Ground-state conditions on ⟨ZZ⟩ for the transverse-field Ising antiferromagnet on a partly triangle-decorated trellis lattice, J = (1, 1, 1, 1), h = 3.5

Spins 1/2 with Pauli matrices X, Y, Z sit on the infinite trellis lattice with an extra site joined to both ends of each bond of one kind. Its 2D cell has four sites (A1, A2, B1, B2), and A1(1,0) is A1 shifted by (1,0) cells. Each cell's nine bonds form four symmetry classes:
class 1, J₁ = 1: A1–A1(1,0), A2–A2(1,0) (original bonds, making chains)
class 2, J₂ = 1: A1–A2, A1–A2(1,0) (original bonds, making chains)
class 3, J₃ = 1: A1–B1, A1–B2, A2–B1(−1,0), A2–B2 (making chains)
class 4, J₄ = 1: A1–A2(0,1) (original bonds, making dimers)
H = Σ J ZᵢZⱼ − h Σ Xᵢ counts each bond once, with h = 3.5. Bound z₄, the mean of ⟨ZZ⟩ over the class-4 bonds, from both sides, for every periodic state that has the least energy per site, e.

Bounds and ranges are rounded outwards (lower ends down, upper ends up). Widths and percentages come from the printed numbers.

Let z₁, z₂, z₃, z₄ be the means of ⟨ZZ⟩ over each class and x(A), x(B) those of ⟨X⟩ over each letter's sites. Then e = 0.5 z₁ + 0.5 z₂ + z₃ + 0.25 z₄ − 1.75 x(A) − 1.75 x(B). A ground state is stationary, ⟨[H, O]⟩ = 0 for any local O. It is also stable, ⟨P†[H, P]⟩ ≥ 0, as no local operator P can lower its energy (Bratteli–Kishimoto–Robinson). Both conditions are linear in the state, so they survive averaging over symmetries.

Call A1 site 0 and its neighbours A1(1,0), A1(−1,0), A2, A2(1,0), B1, B2, A2(0,1) sites 1 to 7. Then
  [H, Z₀]/2i = 3.5 Y₀
  [H, Y₀]/2i = −3.5 Z₀ − X₀Z₁ − X₀Z₂ − X₀Z₃ − X₀Z₄ − X₀Z₅ − X₀Z₆ − X₀Z₇
For P = aZ₀ + ibY₀, stability reads a²(3.5 x(A)) + 2ab(3.5) + b²(3.5 x(A) − 2z₁ − 2z₂ − 2z₃ − z₄) ≥ 0 for all real a and b. So x(A) > 0 and, since |⟨ZZ⟩| ≤ 1, the determinant gives 3.5 x(A)² + 7x(A) ≥ 3.5. That alone proves x(A) ≥ 0.414.
Stationarity of Y₀Z₁, with equivalent strings merged, is
  −x(A) + 3.5 ⟨Y₀Y₁⟩ − 3.5 z₁ − ⟨X₀Z₁Z₂⟩ − ⟨X₀Z₁Z₃⟩ − ⟨X₀Z₁Z₄⟩ − ⟨X₀Z₁Z₅⟩ − ⟨X₀Z₁Z₆⟩ − ⟨X₀Z₁Z₇⟩ = 0.

Any state bounds e from above. These repeat a unit along the given cell vectors, perhaps with commuting or disjoint gates on top, so that interval arithmetic can evaluate them on the infinite lattice.
optimized unit | repeated by | e ≤
eight unentangled spins | (2,0) (1,−1) | −3.5003
four spins with 9 commuting gates exp(−iθSᶻSᶻ), one a bond, in local axes | (1,0) (0,1) | −3.6313
one 16-site cluster | (3,1) (1,−1) | −3.6082
one 16-site cluster joined by three 4-site gates | (3,−1) (1,1) | −3.6356

The matrix ⟨P†Q⟩ over any list of operators is positive semidefinite in every state. A ground state averaged over symmetries keeps its energy, so entries can be equated under translations and 4 point operations, and many vanish or coincide by spin symmetries and time reversal. Optimizing over the remaining entries, or moments, is a semidefinite program, whose dual certificate is verified in interval arithmetic. Lists are centred on A1 and B1, with 1 included, and reach is the sum of an operator's sites' distances from the centre, in bonds. This positivity uses X, Y, Z to reach 2 (72+33); H's own bond strings to reach 3 (34+13); other Pauli strings on bonds to reach 2 (96+24). Stability uses X, Y, Z to reach 1 (24+9); bond strings to reach 1 (63+18). The equations come from those short products O of two listed operators whose commutator needs no new moment. Each row minimizes and maximizes z₄, and also e where no trial energy is assumed.
row | constraints | moments | equations | z₄ | width, of the possible 2 | e | seconds for z₄
1 | positivity, and e at most the unentangled state's | 1138 | 0 | −0.640 to 0.286 | 46% | ≥ −3.6490 | 3
2 | positivity, and e at most the best trial state's | 1138 | 0 | −0.333 to −0.052 | 14% | ≥ −3.6490 | 3
3 | positivity and stationarity, with no trial state | 1138 | 40 | −1.000 to 1.000 | 100% | −3.6488 to 3.8231 | 3
4 | row 3, and stability for P on one site | 1138 | 40 | −0.365 to −0.001 | 18% | −3.6488 to −3.5069 | 3
5 | row 3, and stability for sums of one-site operators | 1138 | 40 | −0.283 to −0.113 | 8.5% | −3.6488 to −3.6046 | 3
6 | row 5, with bond strings in those sums | 1421 | 87 | −0.216 to −0.138 | 3.9% | −3.6488 to −3.6349 | 7
7 | row 6 without stationarity | 1421 | 0 | −0.252 to −0.117 | 6.8% | −3.6489 to −3.6337 | 13
8 | row 6, and e at most the best trial state's | 1421 | 87 | −0.216 to −0.138 | 3.9% | ≥ −3.6488 | 8
9 | row 8 with longer lists | 3321 | 378 | −0.201 to −0.152 | 2.5% | ≥ −3.6474 | 56

Row 9 takes H's own bond strings to reach 4 (44+17) for positivity and X, Y, Z to reach 2 (72+33) for stability. The trial energy alone (row 2) leaves a window of 0.281, stability and stationarity alone (row 6) leave 0.078, and together (row 8) they leave 0.078. With no wavefunction at all, the conditions prove e ≤ −3.6349, which beats the unentangled state but not the best one.

The rows' certificates aren't printed. Row 9 gives the best lower bound on e, and a trial state the best upper one. So −3.6474 ≤ e ≤ −3.6356, which is 0.1353 to 0.1471 below the unentangled state's −3.5003. Diagonalizing 16 sites with periods (3,−1) (1,1) gives an uncertified −3.6400.
The result is −0.201 ≤ z₄ ≤ −0.152, from row 9. The unentangled state has −0.038, which is ruled out, and the best trial state has −0.141, which is ruled out. Row 8 also bounds other symmetry-averaged means:
mean | proved range
z₁ | −0.199 to −0.122
z₂ | −0.101 to −0.060
z₃ | −0.134 to −0.123
ZZ on A1–B1(−1,0) (2 steps apart) | 0.039 to 0.063
ZZ on A1–B1(1,0) (2 steps apart) | 0.005 to 0.042
ZZ on A1–B1(0,1) (3 steps apart) | −0.048 to 0.002

At other fields, row 6 needs no trial state to give:
h | z₄ | e | width of e's range, relative to its lower end
0.5 | −0.982 to 0.881 | −1.4078 to −0.8194 | 42%
1.5 | −0.817 to −0.001 | −1.9316 to −1.7290 | 10%
2.5 | −0.476 to −0.164 | −2.7210 to −2.6713 | 1.8%
4.5 | −0.136 to −0.111 | −4.6151 to −4.6099 | 0.11%
5.5 | −0.103 to −0.092 | −5.5946 to −5.5921 | 0.045%
7.5 | −0.071 to −0.067 | −7.5703 to −7.5694 | 0.012%